Four strictly correlated electrons in a dot of 11 squares

In the continuous plane, the density ρ is constant on unit squares, listed with their lowest corners: A (0,0) 0.55, B (1,0) 0.2, C (2,0) 0.3, D (0,1) 0.4, E (1,1) 0.15, F (2,1) 0.5, G (0,2) 0.15, H (1,2) 0.3, J (2,2) 0.55, K (1,3) 0.5, L (2,3) 0.4. Pairs at distance d repel with w = 1/d. V is the least mean repulsion of any plan, a joint distribution of the 4 positions with density ρ.

Bounds on V are rounded outwards (lower ones down, upper ones up). Gaps come from the printed numbers.

With ∫rρ = (6.65, 7.75) and ∫r²ρ ≈ 34.37, the mean d² of a pair is at most (2/3)(34.37 − 104.29/4) ≈ 5.53, which would need a fixed centre of mass. As w is falling and convex in d², V ≥ 2.551.

A plan on cell centres becomes a continuous one, with the same distances, when all particles slide together across their cells. This one gives V ≤ 3.043:
probability | cells | d² | repulsion, rounded
0.05 | ACGJ | 4, 4, 8, 8, 4, 4 | 0.5000 + 0.5000 + 0.3536 + 0.3536 + 0.5000 + 0.5000 = 2.7072
0.15 | AEJK | 2, 8, 10, 2, 4, 2 | 0.7071 + 0.3536 + 0.3162 + 0.7071 + 0.5000 + 0.7071 = 3.2911
0.05 | AFGJ | 5, 4, 8, 5, 1, 4 | 0.4472 + 0.5000 + 0.3536 + 0.4472 + 1.0000 + 0.5000 = 3.2480
0.3 | AFHL | 5, 5, 13, 2, 4, 2 | 0.4472 + 0.4472 + 0.2774 + 0.7071 + 0.5000 + 0.7071 = 3.0860
0.05 | BDFK | 2, 2, 9, 4, 5, 5 | 0.7071 + 0.7071 + 0.3333 + 0.5000 + 0.4472 + 0.4472 = 3.1419
0.05 | BDFL | 2, 2, 10, 4, 8, 4 | 0.7071 + 0.7071 + 0.3162 + 0.5000 + 0.3536 + 0.5000 = 3.0840
0.05 | BDJK | 2, 5, 9, 5, 5, 2 | 0.7071 + 0.4472 + 0.3333 + 0.4472 + 0.4472 + 0.7071 = 3.0891
0.05 | BFGL | 2, 5, 10, 5, 4, 5 | 0.7071 + 0.4472 + 0.3162 + 0.4472 + 0.5000 + 0.4472 = 2.8649
0.25 | CDJK | 5, 4, 10, 5, 5, 2 | 0.4472 + 0.5000 + 0.3162 + 0.4472 + 0.4472 + 0.7071 = 2.8649

For a lower bound, take any plan and round each coordinate up or down at random, independently and without bias, to a mesh of spacing h. That adds a variance of h²/6 on average, so if w″ ≤ κ the repulsion rises by at most κh²/6 for each pair and axis, or 2κh² in all. Lowering 1/d to (3c² − d²)/(2c³) for d < c makes κ = 2/c³. Whatever the plan, each cell's weight goes equally to its corners, giving node occupations m. So for any potential u on the nodes, the rounded plan costs at least the mesh bound, Σmu + min(repulsion − Σu), minimized over all their configurations. For h = 1 and c = 2.3, with an optimal u rounded:
y = 0, x = 0, 1, 2, 3: m = 0.1375, 0.1875, 0.125, 0.075; u = 0, 0.186, 0.175, 0.01
y = 1, x = 0, 1, 2, 3: m = 0.2375, 0.325, 0.2875, 0.2; u = 0.206, 0.456, 0.491, 0.288
y = 2, x = 0, 1, 2, 3: m = 0.1375, 0.25, 0.375, 0.2625; u = 0.259, 0.545, 0.613, 0.388
y = 3, x = 0, 1, 2, 3: m = 0.0375, 0.2375, 0.4375, 0.2375; u = 0.106, 0.399, 0.458, 0.31
y = 4, x = 1, 2, 3: m = 0.125, 0.225, 0.1; u = 0.075, 0.149, 0.032
Rounded down, Σmu is 1.3758 and the minimum is 1.1745, with particles at (2, 0), (0, 2), (2, 2) and (3, 3).

Finer meshes, with upper bounds from sliding plans across cells of side h (the best of which stands for V in gap/V), give
h | nodes | c | mesh bound | 2κh², rounded up | V ≥ | V ≤ | gap/V | time
1 | 19 | 2.3 | 2.550 | 0.329 | 2.221 | 3.043 | 29% | 0.04 s
1/2 | 59 | 1.9 | 2.750 | 0.146 | 2.604 | 2.911 | 11% | 0.5 s
1/3 | 121 | 1.8 | 2.791 | 0.077 | 2.714 | 2.883 | 5.9% | 6 s

Averages over the finest plan (uncertified):
one electron in | the others' centre | nearest neighbour
A, around (0.5, 0.5) | (2.0, 2.4) | 1.9
B, around (1.5, 0.5) | (1.6, 2.4) | 1.8
C, around (2.5, 0.5) | (1.5, 2.4) | 1.9
D, around (0.5, 1.5) | (2.1, 2.1) | 1.9
E, around (1.5, 1.5) | (1.6, 2.0) | 1.6
F, around (2.5, 1.5) | (1.4, 2.1) | 1.6
G, around (0.5, 2.5) | (1.9, 1.7) | 1.8
H, around (1.5, 2.5) | (1.8, 1.8) | 1.6
J, around (2.5, 2.5) | (1.4, 1.8) | 1.6
K, around (1.5, 3.5) | (1.7, 1.4) | 1.6
L, around (2.5, 3.5) | (1.4, 1.4) | 1.7